Two-electron density-matrix bounds for triplet PBr, (12e, 8o)

The bond length is set to 2.18 Å. H is the Coulomb Hamiltonian of 12 electrons in the 8 natural orbitals of a ³A₂ CASSCF/cc-pVDZ solution, with 19 inner orbitals (10 a₁, 1 a₂, 4 b₁, 4 b₂) kept full. This finite model is defined by its integrals in double precision, and its lower bounds say nothing about the continuum.

Orbitals (C2v labels; main atomic weights):
1 (a₁): Br 4sσ
2 (b₁), 3 (b₂): Br 4pπ
4 (a₁): P 3sσ
5 (a₁): σ; Br 4p 62%, P 3p 35%
6 (b₁), 7 (b₂): P 3pπ
8 (a₁): σ*; P 3p 57%, Br 4p 31%

The determinant Φ with occupations |22222110⟩ and unpaired spins up lies at −2913.1175 hartree. E is H's lowest triplet eigenvalue, in millihartree (mEh) from there, and −E will be called the correlation energy. How closely does each positivity condition bound E, and what does it forbid?

Energy bounds are rounded outwards (lower ones down, upper ones up). The gaps and percentages that follow come from the printed numbers, and are rounded down where marked ≥.

⟨H⟩ is linear in the one- and two-electron density matrices (the moments), so its minimum under conditions that every state obeys is a lower bound, here certified in interval arithmetic. The minimizing moments are called the optimum. With annihilators a, occupations n = a†a and their total N, ⟨B†B⟩ ≥ 0 for any linear combination B of monomials aa (D), a†a† (Q) or a†a (G). For aaa (T1) or a†aa (T2), the three-electron terms cancel in ⟨B†B + BB†⟩ ≥ 0. With S_z = S = 1, the sum rules are ⟨X(N↑ − 7)⟩ = ⟨X(N↓ − 5)⟩ = ⟨XS₊⟩ = 0 for X = 1 or a†a. They fix 21 ↑↑, 35 ↑↓ and 10 ↓↓ electron pairs, and 0, 3 and 3 hole pairs. The 876 distinct moments fill blocks of these sizes.
operators | A₁ | A₂ | B₁ | B₂
D, Q, ΔS_z = 0 | 24 | 8 | 16 | 16
D, Q, ΔS_z = ±1 | 8 | 4 | 8 | 8
G, ΔS_z = 0 | 48 | 16 | 32 | 32
G, ΔS_z = ±1 | 24 | 8 | 16 | 16
T1, ΔS_z = ±1/2 | 64 | 48 | 56 | 56
T1, ΔS_z = ±3/2 | 12 | 16 | 14 | 14
T2, ΔS_z = ±1/2 | 224 | 144 | 184 | 184
T2, ΔS_z = ±3/2 | 64 | 48 | 56 | 56

H couples Φ by V = 96 mEh to a function with occupations |22220112⟩ that lies Δ = 834 above it, so those two alone reach about Δ/2 − √(V² + Δ²/4) = −11. Full CI (96 ³A₂ functions) gives a state Ψ with the leading weights |22222110⟩ 0.973, |22220112⟩ 0.010, |21221211⟩ 0.0045, |22121121⟩ 0.0045, |22212111⟩ 0.0023, |22202112⟩ 0.0018 and occupations 1.999, 1.994, 1.994, 1.994, 1.967, 1.006, 1.006, 0.040. Ψ proves E ≤ −24.1294 and is numerically exact, so a lower bound's gap to that is its own slack. Among cheaper upper bounds, CISD (47 functions) gives −23.10 and CISDT (84 functions) gives −24.1159, with excitations counted by orbital occupations.

In the ladder, Pauli caps each spin orbital at one electron. An eigenvalue is the least value of a condition's mean square over B with coefficients of norm 1, and the last column has those below −10⁻⁵ of the next two conditions, at each optimum.
conditions | E ≥ | gap | gap over −E | seconds | eigenvalues
D | −10137 | 10112.8706 | 41911% | 0.8 | Q −4.8, G −30
D+Pauli | −6288 | 6263.8706 | 25959% | 0.7 | Q −1.0, G −8.3
DQ | −65.9 | 41.7706 | 173% | 1 | G −0.30, T1 −0.13
DG | −34.60 | 10.4706 | 43% | 1.3 | Q −0.032, T1 −0.025
DQG | −24.572 | 0.4426 | 1.8% | 1.6 | T1 −0.0012, T2 −0.0021
DQG+T1 | −24.411 | 0.2816 | 1.2% | 3.0 | T2 −0.00081
DQG+T2 | −24.1320 | 0.0026 | 0.011% | 18 | –
DQG+T1+T2 | −24.1320 | 0.0026 | 0.011% | 20 | –

D alone lets orbital 4 [P 3sσ] hold 5.81 electrons, and Pauli closes 38% of the D gap.

The D+Pauli optimum violates Q, for example on orbitals 1 [Br 4sσ] and 2 [Br 4pπ]. For B = a†₁↑a†₂↑, B†B = (1−n₁↑)(1−n₂↑) = 1 − n₁↑ − n₂↑ + n₁↑n₂↑ has the rounded mean 0.000 in Ψ, but −0.810 in that optimum. In all, Q closes 99.3% of the D+Pauli gap. Imposing this inequality alone gives E ≥ −6256, or 0.5% of the gain from Q. All of Q on these 2 orbitals gives E ≥ −6137, or 2.4% of that gain.

The DQ optimum violates G, for example on orbitals 2 [Br 4pπ], 5 [σ], 6 [P 3pπ] and 8 [σ*]. Take B₁ = a†₈↑a₅↑, B₂ = a†₆↓a₂↓ and B₃ = a†₅↓a₈↓.
rounded mean of | Ψ | DQ
B₁†B₁ = n₅↑(1−n₈↑) = n₅↑ − n₅↑n₈↑ | 0.978 | 0.940
B₂†B₂ = n₂↓(1−n₆↓) = n₂↓ − n₂↓n₆↓ | 0.993 | 0.914
B₃†B₃ = (1−n₅↓)n₈↓ = n₈↓ − n₅↓n₈↓ | 0.015 | 0.048
B₁†B₂ = a†₅↑a₈↑a†₆↓a₂↓ = −a†₅↑a†₆↓a₈↑a₂↓ | −0.006 | −0.005
B₁†B₃ = a†₅↑a₈↑a†₅↓a₈↓ = a†₅↑a†₅↓a₈↓a₈↑ | −0.100 | −0.210
B₂†B₃ = a†₂↓a₆↓a†₅↓a₈↓ = a†₂↓a†₅↓a₈↓a₆↓ | 0.043 | 0.212
For B = B₁ − B₂ + 4B₃, the last column gives ⟨B†B⟩ = 0.940 + 0.914 + 16×0.048 + 2×0.005 − 8×0.210 − 8×0.212 = −0.744, against 1.079 in Ψ. In all, G closes 99% of the DQ gap. Imposing this 3×3 block alone gives E ≥ −60.3, or 14% of the gain from G. All of G on these 4 orbitals gives E ≥ −46.6, or 47% of that gain.

The DG optimum violates Q, for example on orbitals 5 [σ] and 8 [σ*]. For B = a†₅↑a†₈↑, B†B = (1−n₅↑)(1−n₈↑) = 1 − n₅↑ − n₈↑ + n₅↑n₈↑ has the rounded mean 0.000 in Ψ, but −0.011 in that optimum. In all, Q closes 96% of the DG gap. Imposing this inequality alone gives E ≥ −33.54, or 11% of the gain from Q. All of Q on these 2 orbitals gives E ≥ −33.32, or 13% of that gain.

The DQG optimum violates T1, for example on orbitals 4 [P 3sσ], 5 [σ] and 8 [σ*]. Take B₁ = a₅↓a₄↓a₄↑ and B₂ = a₈↓a₈↑a₅↓ (braces are anticommutators).
rounded mean of | Ψ | DQG
{B₁†, B₁} = n₄↑n₄↓n₅↓ + (1−n₄↑)(1−n₄↓)(1−n₅↓) = 1 − n₄↑ − n₄↓ − n₅↓ + n₄↑n₄↓ + n₄↑n₅↓ + n₄↓n₅↓ | 0.97976 | 0.98030
{B₂†, B₂} = n₅↓n₈↑n₈↓ + (1−n₅↓)(1−n₈↑)(1−n₈↓) | 0.00257 | 0.00182
{B₁†, B₂} = [n₅↓ + (1−n₅↓)]a†₄↑a†₄↓a₈↓a₈↑ = a†₄↑a†₄↓a₈↓a₈↑ | −0.04232 | −0.04547
In the last column the cross term's size exceeds the Cauchy–Schwarz limit √(0.98030×0.00182) = 0.04224. For B = B₁ + 18B₂, ⟨B†B + BB†⟩ = 0.98030 + 324×0.00182 − 36×0.04547 = −0.06694, against 0.28892 in Ψ. In all, T1 closes 36% of the DQG gap. Imposing this 2×2 block alone gives E ≥ −24.567, or 3.1% of the gain from T1. All of T1 on these 3 orbitals gives E ≥ −24.547, or 16% of that gain.

The DQG optimum violates T2, for example on orbitals 4 [P 3sσ], 5 [σ], 6 [P 3pπ] and 8 [σ*]. Take B₁ = a†₈↑a₅↓a₄↓, B₂ = a†₆↑a₆↓a₄↓ and B₃ = a†₄↑a₈↓a₅↓, with {B₂†, B₃} = 0.
rounded mean of | Ψ | DQG
{B₁†, B₁} = n₄↓n₅↓(1−n₈↑) + (1−n₄↓)(1−n₅↓)n₈↑ = n₈↑ + n₄↓n₅↓ − n₄↓n₈↑ − n₅↓n₈↑ | 0.97340 | 0.97355
{B₂†, B₂} = n₄↓(1−n₆↑)n₆↓ + (1−n₄↓)n₆↑(1−n₆↓) | 0.00350 | 0.00300
{B₃†, B₃} = (1−n₄↑)n₅↓n₈↓ + n₄↑(1−n₅↓)(1−n₈↓) | 0.00280 | 0.00228
{B₁†, B₂} = −[n₄↓ + (1−n₄↓)]a†₅↓a†₆↑a₈↑a₆↓ = −a†₅↓a†₆↑a₈↑a₆↓ | 0.02026 | 0.02171
{B₁†, B₃} = [n₅↓ + (1−n₅↓)]a†₄↑a†₄↓a₈↓a₈↑ = a†₄↑a†₄↓a₈↓a₈↑ | −0.04232 | −0.04547
For B = B₁ − 6B₂ + 16B₃, the last column gives ⟨B†B + BB†⟩ = 0.97355 + 36×0.00300 + 256×0.00228 − 12×0.02171 − 32×0.04547 = −0.05033, against 0.21884 in Ψ. In all, T2 closes 99.4% of the DQG gap. Imposing this 3×3 block alone gives E ≥ −24.570, or 0.5% of the gain from T2. All of T2 on these 4 orbitals gives E ≥ −24.495, or 18% of that gain.

The DQG+T1 optimum violates T2, for example on orbitals 4 [P 3sσ], 5 [σ], 6, 7 [P 3pπ] and 8 [σ*]. Take B₁ = a†₆↑a₈↓a₆↓, B₂ = a†₇↑a₈↓a₇↓, B₃ = a†₈↑a₅↓a₄↓ and B₄ = a†₈↑a₈↓a₅↓, with {B₁†, B₃} = {B₂†, B₃} = 0.
rounded mean of | Ψ | DQG+T1
{B₁†, B₁} = (1−n₆↑)n₆↓n₈↓ + n₆↑(1−n₆↓)(1−n₈↓) = n₆↑ − n₆↑n₆↓ − n₆↑n₈↓ + n₆↓n₈↓ | 0.97738 | 0.97678
{B₂†, B₂} = (1−n₇↑)n₇↓n₈↓ + n₇↑(1−n₇↓)(1−n₈↓) | 0.97738 | 0.97678
{B₃†, B₃} = n₄↓n₅↓(1−n₈↑) + (1−n₄↓)(1−n₅↓)n₈↑ | 0.97340 | 0.97276
{B₄†, B₄} = n₅↓(1−n₈↑)n₈↓ + (1−n₅↓)n₈↑(1−n₈↓) | 0.00149 | 0.00122
{B₁†, B₂} = [n₈↓ + (1−n₈↓)]a†₆↓a†₇↑a₇↓a₆↑ = a†₆↓a†₇↑a₇↓a₆↑ | 0.00099 | 0.00102
{B₁†, B₄} = −[n₈↓ + (1−n₈↓)]a†₆↓a†₈↑a₆↑a₅↓ = −a†₆↓a†₈↑a₆↑a₅↓ | 0.02026 | 0.02077
{B₂†, B₄} = −[n₈↓ + (1−n₈↓)]a†₇↓a†₈↑a₇↑a₅↓ = −a†₇↓a†₈↑a₇↑a₅↓ | 0.02026 | 0.02077
{B₃†, B₄} = −[n₅↓(1−n₈↑) − (1−n₅↓)n₈↑]a†₄↓a₈↓ = −(n₅↓ − n₈↑)a†₄↓a₈↓ | −0.02326 | −0.02324
For B = B₁ + B₂ − B₃ − 37B₄, the last column gives ⟨B†B + BB†⟩ = 0.97678 + 0.97678 + 0.97276 + 1369×0.00122 + 2×0.00102 − 74×0.02077 − 74×0.02077 − 74×0.02324 = −0.19518, against 0.25023 in Ψ. In all, T2 closes 99.1% of the DQG+T1 gap. Imposing this 4×4 block alone gives E ≥ −24.403, or 2.9% of the gain from T2. All of T2 on these 5 orbitals gives E ≥ −24.387, or 8.6% of that gain.

The optima's moments, here and above, are uncertified. In this selection, n with no arrow counts both spins, and S is an orbital's spin.
rounded mean of | Ψ | DQG+T1+T2 | DQG+T1 | DQG | DQ
n₁ | 1.999 | 1.999 | 1.999 | 1.999 | 2.000
n₂, n₃ | 1.994 | 1.994 | 1.993 | 1.993 | 1.918
n₄ | 1.994 | 1.994 | 1.993 | 1.993 | 1.983
n₅ | 1.967 | 1.967 | 1.967 | 1.967 | 1.899
n₆, n₇ | 1.006 | 1.006 | 1.006 | 1.007 | 1.085
n₈ | 0.040 | 0.040 | 0.041 | 0.041 | 0.113
a†₈↑a†₈↓a₅↓a₅↑ | −0.100 | −0.100 | −0.101 | −0.101 | −0.210
a†₈↑a†₈↓a₄↓a₄↑ | −0.042 | −0.042 | −0.044 | −0.045 | −0.062
a†₈↑a†₈↓a₁↓a₁↑ | −0.015 | −0.015 | −0.015 | −0.015 | −0.012
S₆·S₇ | 0.247 | 0.247 | 0.247 | 0.247 | 0.215
S₅·S₈ | −0.006 | −0.006 | −0.007 | −0.006 | 0.000

So −24.1320 ≤ E ≤ −24.1294. CISD provably holds at least 23.10/24.572 ≥ 94.0% of the correlation energy by DQG, and 23.10/24.1320 ≥ 95.7% by DQG+T1+T2.